Exactly solvable pieces for the spin-1/2 Heisenberg model on the Shastry–Sutherland lattice with centred triangles, J = (1, 1, 1, 1)

Spins 1/2 sit on the infinite Shastry–Sutherland lattice with centred triangles. Its 2D cell has eight sites (A1 to A4, B1 to B4), and A2(0,−1) is A2 shifted by (0,−1) cells. Each cell's 22 bonds form four symmetry classes:
class 1, J₁ = 1: A1–A2, A1–A2(0,−1), A1–A3, A1–A3(1,0), A2–A4, A2–A4(1,0), A3–A4, A3–A4(0,−1) (making a connected net)
class 2, J₂ = 1: A1–A4, A2–A3(1,1) (making dimers)
class 3, J₃ = 1: A1–B3, A2–B1, A3–B2, A4–B4 (spokes, making dimers)
class 4, J₄ = 1: A1–B1, A1–B2, A2–B3(0,1), A2–B4(1,0), A3–B3(−1,0), A3–B4(0,−1), A4–B1, A4–B2 (spokes, making squares)
H = Σ J Sᵢ·Sⱼ counts each bond once, with ħ = 1. Bound the ground-state energy per site, e.

Decimal bounds are rounded outwards (lower ones down, upper ones up). Gaps and percentages come from the printed numbers.

Let cₖ be the mean of ⟨S·S⟩ over class k. The classes have 1, 1/4, 1/2 and 1 bonds per site, so e = c₁ + (1/4)c₂ + (1/2)c₃ + c₄. An operator inequality on a small piece, averaged over its symmetry copies, constrains c₁, c₂, c₃ and c₄ in any state. Minimizing e under such constraints gives a lower bound. A piece's sites are numbered as listed, and a sum of spins shares its letter with its quantum number.

Single bonds allow −3/4 ≤ c₁, c₂, c₃, c₄ ≤ 1/4, so e ≥ −33/16, with the optimum c = (−3/4, −3/4, −3/4, −3/4).

Stars.
(a) On the four-arm star {A1, A4, B1, B2, B3}, K = S₂+S₃+S₄+S₅ and T = S₁+K give S₁·K = (1/2)T(T+1) − (1/2)K(K+1) − 3/8, with minimum −3/2 at (K, T) = (2, 3/2) (next −1 at (1, 1/2), then 0 at (0, 1/2)). Its bonds 1–2 (class 2), 1–5 (class 3) and 1–3, 1–4 (class 4) give c₂ + c₃ + 2c₄ ≥ −3/2, which the last optimum's −3 violates.
(b) On the seven-arm star {A1, A2, A3, B1, B2, B3, A2(0,−1), A3(1,0)}, K = S₂+…+S₈ and T = S₁+K give S₁·K = (1/2)T(T+1) − (1/2)K(K+1) − 3/8, with minimum −9/4 at (K, T) = (7/2, 3) (next −7/4 at (5/2, 2), then −5/4 at (3/2, 1)). Its bonds 1–2, 1–3, 1–7, 1–8 (class 1), 1–6 (class 3) and 1–4, 1–5 (class 4) give 4c₁ + c₃ + 2c₄ ≥ −9/4, which the last optimum's −21/4 violates.
By (a) and (b), e = (1/4)(c₂ + c₃ + 2c₄) + (1/4)(4c₁ + c₃ + 2c₄) ≥ −3/8 − 9/16 = −15/16, now at c = (−1/4, −1/4, −1/4, −1/2).

Simplices.
(c) On the triangle {A1, A2, B1}, T = S₁+S₂+S₃ gives S₁·S₂ + S₁·S₃ + S₂·S₃ = (1/2)T(T+1) − 9/8, with minimum −3/4 at T = 1/2 (next 3/4 at 3/2). Its bonds 1–2 (class 1), 2–3 (class 3) and 1–3 (class 4) give c₁ + c₃ + c₄ ≥ −3/4, which the last optimum's −1 violates.
(d) The triangle {A1, A3, A4} has the levels of (c). Its bonds 1–2, 2–3 (class 1) and 1–3 (class 2) give 2c₁ + c₂ ≥ −3/4, which the last optimum's −3/4 just meets.
(e) The triangle {A1, A4, B1} has the levels of (c). Its bonds 1–2 (class 2) and 1–3, 2–3 (class 4) give c₂ + 2c₄ ≥ −3/4, which the last optimum's −5/4 violates.
The new optimum also rests on a piece of an earlier kind.
(f) On the six-arm star {A1, A2, A3, B1, B2, A2(0,−1), A3(1,0)}, K = S₂+…+S₇ and T = S₁+K give S₁·K = (1/2)T(T+1) − (1/2)K(K+1) − 3/8, with minimum −2 at (K, T) = (3, 5/2) (next −3/2 at (2, 3/2), then −1 at (1, 1/2)). Its bonds 1–2, 1–3, 1–6, 1–7 (class 1) and 1–4, 1–5 (class 4) give 4c₁ + 2c₄ ≥ −2, which the last optimum's −2 just meets.
By (f), (c), (d) and (e), e = (1/12)(4c₁ + 2c₄) + (1/2)(c₁ + c₃ + c₄) + (1/12)(2c₁ + c₂) + (1/6)(c₂ + 2c₄) ≥ −1/6 − 3/8 − 1/16 − 1/8 = −35/48, now at c = (−1/3, −1/12, −1/12, −1/3).

Complete multipartite pieces gain nothing, as c = (−1/3, −1/12, −1/12, −1/3) still satisfies all 6 inequalities kept for these pieces, which aren't listed here.

Pieces with weighted inner bonds.
(g) On the 6-site piece {A1, A4, A2, B1, A3, B2}, K = S₃+S₄, L = S₅+S₆, M = K+L and T = S₁+S₂+M give S₁·S₂ + S₁·M + S₂·M + S₅·S₆ + S₃·S₄ = (1/2)T(T+1) − (1/2)M(M+1) + (1/2)L(L+1) + (1/2)K(K+1) − 9/4, with minimum −9/4 at (K, L, M, T) = (0, 0, 0, 0), (0, 1, 1, 0) and (1, 1, 2, 1) (next −5/4), up to swapping like groups of sites. Its four class-1, one class-2, two class-3 and four class-4 bonds give 4c₁ + c₂ + 2c₃ + 4c₄ ≥ −9/4, which the last optimum's −35/12 violates.
By (g), e = (1/4)(4c₁ + c₂ + 2c₃ + 4c₄) ≥ −9/16, now at c = (−1/4, 1/4, 1/4, −1/2).

Trial states give upper bounds.
Put A2, A3, B1 and B2 down and A1, A4, B3 and B4 up in every cell. Then 8 of 8, 0 of 2, 0 of 4 and 8 of 8 bonds are antiparallel, so c = (−1/4, 1/4, 1/4, −1/4) and e ≤ −5/16 = −0.3125.
On each antiparallel bond, with i up and j down, now apply exp(−2iθ SˣᵢSʸⱼ), and write s = sin θ, u = cos θ. These gates commute, and a partner of spin S shortens a site's mean spin by u^(2S). Summing 2S over a site's partners gives m = 6 (A1, A2, A3, A4) and 2 (B1, B2, B3, B4). With g = uᵐ⁻¹, a gated bond's ⟨S·S⟩ is multiplied by gᵢgⱼ + s(gᵢ + gⱼ), and any other's by u^(2S) for each partner that its ends don't share:
  c₁ = −(1/4)u¹⁰ − (1/2)su⁵
  c₂ = (1/4)u⁴
  c₃ = (1/4)u⁴
  c₄ = −(1/4)u⁶ − (1/4)su − (1/4)su⁵
At s = 0.25, c ≈ (−0.2874, 0.2197, 0.2197, −0.3197) and e ≤ −0.4423.
Or isolate the braced squares {A1, A4, B1, B2} and {A2, A3(1,1), B3(0,1), B4(1,0)}, repeated in every cell. Rotation-averaged ground states make all other bonds vanish. On {A1, A4, B1, B2}, K = S₃+S₄ and T = S₁+S₂+K give S₁·S₂ + S₁·K + S₂·K = (1/2)T(T+1) − (1/2)K(K+1) − 3/4, with minimum −7/4 at (K, T) = (1, 0). So e ≤ (−2 × 7/4)/8 = −7/16 = −0.4375.

Each row keeps the pieces above it, except in the last column. Gaps run from the exact fractions above to the −0.4423 of the gated state, relative to its magnitude.
pieces added | inequalities kept for these pieces (the strongest for each left side) | e ≥ | gap | e ≥ from these and single bonds
single bonds | 8 | −2.0625 | 366% | −2.0625
stars | 34 | −0.9375 | 112% | −0.9375
simplices | 4 | −0.7292 | 65% | −0.8125
complete multipartite pieces | 6 | −0.7292 | 65% | −1.2500
pieces with weighted inner bonds | 266 | −0.5625 | 27% | −0.5625
The last column also rests on:
  c₁ + c₂ + c₃ + c₄ ≥ −2, from equal weights on the square {A1, A2, A4, B1} (opposite corners first)
  4c₁ + 4c₄ ≥ −3, from equal weights on the complete bipartite graph of 2 + 4 sites {A1, A4, A2, A3, B1, B2}
  for simplices, e = (1/4)(−c₃) + (3/4)(c₁ + c₃ + c₄) + (1/8)(2c₁ + c₂) + (1/8)(c₂ + 2c₄) ≥ −1/16 − 9/16 − 3/32 − 3/32 = −13/16
  for complete multipartite pieces, e = (1/4)c₃ + (1/4)(c₁ + c₂ + c₃ + c₄) + (3/16)(4c₁ + 4c₄) ≥ −3/16 − 1/2 − 9/16 = −5/4
Of the inequalities kept in all rows together, 301 aren't printed above, as no bound in the table needs them.

So −0.5625 ≤ e ≤ −0.4423. With e ≤ −0.4423, single bonds and the lettered inequalities force −0.500 ≤ c₁ ≤ 0.241; −0.500 ≤ c₄ ≤ 0.241.

Varying J₄ alone also uses:
  c₂ − 4c₄ ≥ −3/4, from weights 1 (2–3) and −2 (1–2, 1–3) on the triangle {B1, A1, A4}
  3c₁ + 2c₂ + 2c₃ ≥ −9/4, from weights 2 (1–2, 1–3, 1–4) and 1 (3–4) on the tailed triangle {A1, B3, A2, A4}
  6c₁ + 4c₂ + 3c₃ + 2c₄ ≥ −15/4, from weights 3 (1–2, 1–3, 1–4, 1–5) and 1 (3–4, 3–5, 4–5) on the 5-site piece {A1, A4, B3, A2(0,−1), A3(1,0)}
  14c₁ + 4c₂ + 3c₃ + 2c₄ ≥ −19/4, from weights 3 (1–2, 1–3, 1–4, 1–5, 1–6, 1–7) and 1 (2–3, 2–4, 3–4, 5–6, 5–7) on the 7-site piece {A1, B3, A2(0,−1), A3(1,0), A4, A2, A3}
  24c₁ + 2c₂ + 12c₃ + 16c₄ ≥ −21/2, from weights 6 (1–2, 1–3, 1–4, 1–5, 1–6, 1–7, 1–8), 3 (2–3, 4–5) and 2 (6–7, 6–8, 7–8) on the 8-site piece {A1, A2, B1, A3, B2, B3, A2(0,−1), A3(1,0)}
  18c₁ + 4c₂ + 9c₃ + 14c₄ ≥ −33/4, from weights 3 (1–2, 1–3, 1–4, 1–5, 1–6, 1–7, 1–8, 1–9, 5–6, 5–7, 5–8, 5–9, 6–7, 8–9) and 1 (2–3, 2–4, 3–4) on the 9-site piece {A1, B3, A2(0,−1), A3(1,0), A4, A2, B1, A3, B2}
The bound is then a broken line:
J₄ | optimal c | e ≥
0 to 44/101 | (−7/44, −7/44, −8/11, 13/88) | −9/16 + (13/88)J₄
44/101 to 37/52 | (−13/92, −21/92, −63/92, 9/92) | −199/368 + (9/92)J₄
37/52 to 3/4 | (−1/8, −5/16, −5/8, 1/16) | −33/64 + (1/16)J₄
3/4 to 5/6 | (−1/16, −1/2, −3/8, −1/8) | −3/8 − (1/8)J₄
5/6 to 2 | (−1/4, 1/4, 1/4, −1/2) | −1/16 − (1/2)J₄